Delsarte–Yudin bounds for 32 pure states on ℂP² with the frame potential (1 − r²)⁵

N = 32 pure states of a system with 3 levels act as classical particles. Unit vectors x and y have the distance r = √(1 − |⟨x,y⟩|²). The energy E sums (1 − r²)⁵ over all 496 pairs, and E₀ is its minimum.

Bounds are rounded outwards (lower ones down, upper ones up). Gaps come from the printed bounds, and shares of the gap are rounded so that they add up.

With t = |⟨x,y⟩|², a pair has f(t) = t⁵. The zonal polynomials of ℂP² are P₁ = (3t − 1)/2, P₂ = (10t² − 8t + 1)/3, P₃ = (35t³ − 45t² + 15t − 1)/4, P₄ = (126t⁴ − 224t³ + 126t² − 24t + 1)/5, … By the addition theorem, each structure factor S_k = 1 + (1/16) Σ_pairs P_k(t) is a sum of squares. For h = Σ c_k P_k,
E = 512 c₀ − 16 h(1) + Σ_pairs (f − h) + 16 Σ_(k≥1) c_k S_k,
so E₀ ≥ 512 c₀ − 16 h(1) if h ≤ f and c₁, c₂, … ≥ 0.

Where should h touch f? The uniform moments are ⟨t^j⟩ = 1/3, 1/6, 1/10, 1/15, … If S₁ to S_m vanished, a particle's 31 partners would have Σ t^j = 32⟨t^j⟩ − 1 = 29/3, 13/3, 11/5, 17/15, … up to j = m. Rule m, the Gauss or Radau quadrature for these sums, puts w partners at each root t of a polynomial. As f's derivatives are nonnegative, its Hermite interpolant there is an h ≤ f. Each has c_k ≥ 0, and proves E₀ ≥ 16 Σ w f. The last column is the rule's own 1 + Σ w P_(m+1)(t), which no real configuration can make negative. All entries are calculated from the unrounded t and w.
m | polynomial | t (w) | f(t) | lower bound | S_(m+1)
1 | 93t − 29 | 0.312 (31) | 0.002948 | 1.46 | −4.4
2 | t(29t − 13) | 0 (9.44), 13/29 (21.56) | 0, 0.01810 | 6.24 | −2.3
3 | 115t² − 74t + 7 | 0.115 (16.24), 0.528 (14.76) | 2.031×10⁻⁵, 0.04113 | 9.716 | 0.47
At m = 4 the rule needs w = −11 at t = 0. Rule 3 has S₅ = 3.2, S₆ = 0.030, S₇ = 0.28, S₈ = 1.6, S₉ = 0.99, and nothing negative up to k = 16, so by duality those degrees add nothing.

For an explicit h of degree 3, round the nodes to 0.1, 0.1, 0.55, 0.55 (doubled where h is tangent). Calculated unrounded and shown to 6 decimals, f's divided differences are
order 0: 0.00001, 0.00001, 0.050328, 0.050328
order 1: 0.0005, 0.111819, 0.457531
order 2: 0.247375, 0.76825
order 3: 1.1575
h = 0.00001 + 0.0005(t − 0.1) + 0.247375(t − 0.1)² + 1.1575(t − 0.1)²(t − 0.55)
= −0.003933 + 0.089925t − 0.62075t² + 1.1575t³
= 0.038334 + 0.191883 P₁ + 0.260239 P₂ + 0.132286 P₃.
Here f − h = (t − 0.1)²(t − 0.55)² f⁽⁴⁾(ξ)/24 ≥ 0, h(1) = 0.62274 and E₀ ≥ 9.66.

The best of 1000 numerical descents has, numerically, 19 kinds of site, with t from 0.002 to 0.622. Its verified energy gives 9.716 ≤ E₀ ≤ 10.128. Relative to the upper bound, the gap is 86% at degree 1, 38% at 2 and 4.1% at 3.

Of the remaining gap of 0.412, Σ (f − h) supplies 78.4% (all shares are uncertified, and from unrounded values). Here the trial's pairs are assigned to the relaxed optimum's nearest shell in t:
r | partners, relaxed | partners, trial | share of gap
0.687 | 14.8 | 14.81 | 47.2%
0.941 | 16.2 | 16.19 | 31.2%
The S_k supply 21.6%. Forbidding P_k at degree 3 adds the last column to the relative gap. A 0 means zero within the solvers' tolerance.
k | c_k | relaxed S_k | trial S_k | share of gap | loss
1 | 0.187 | 0 | 0.0020 | 1.5% | 96%
2 | 0.249 | 0 | 0.0076 | 7.3% | 82%
3 | 0.128 | 0 | 0.026 | 12.8% | 34%

No slack term can exceed the gap, so a ground state has S₁ ≤ 0.412/(16c₁) ≤ 0.14.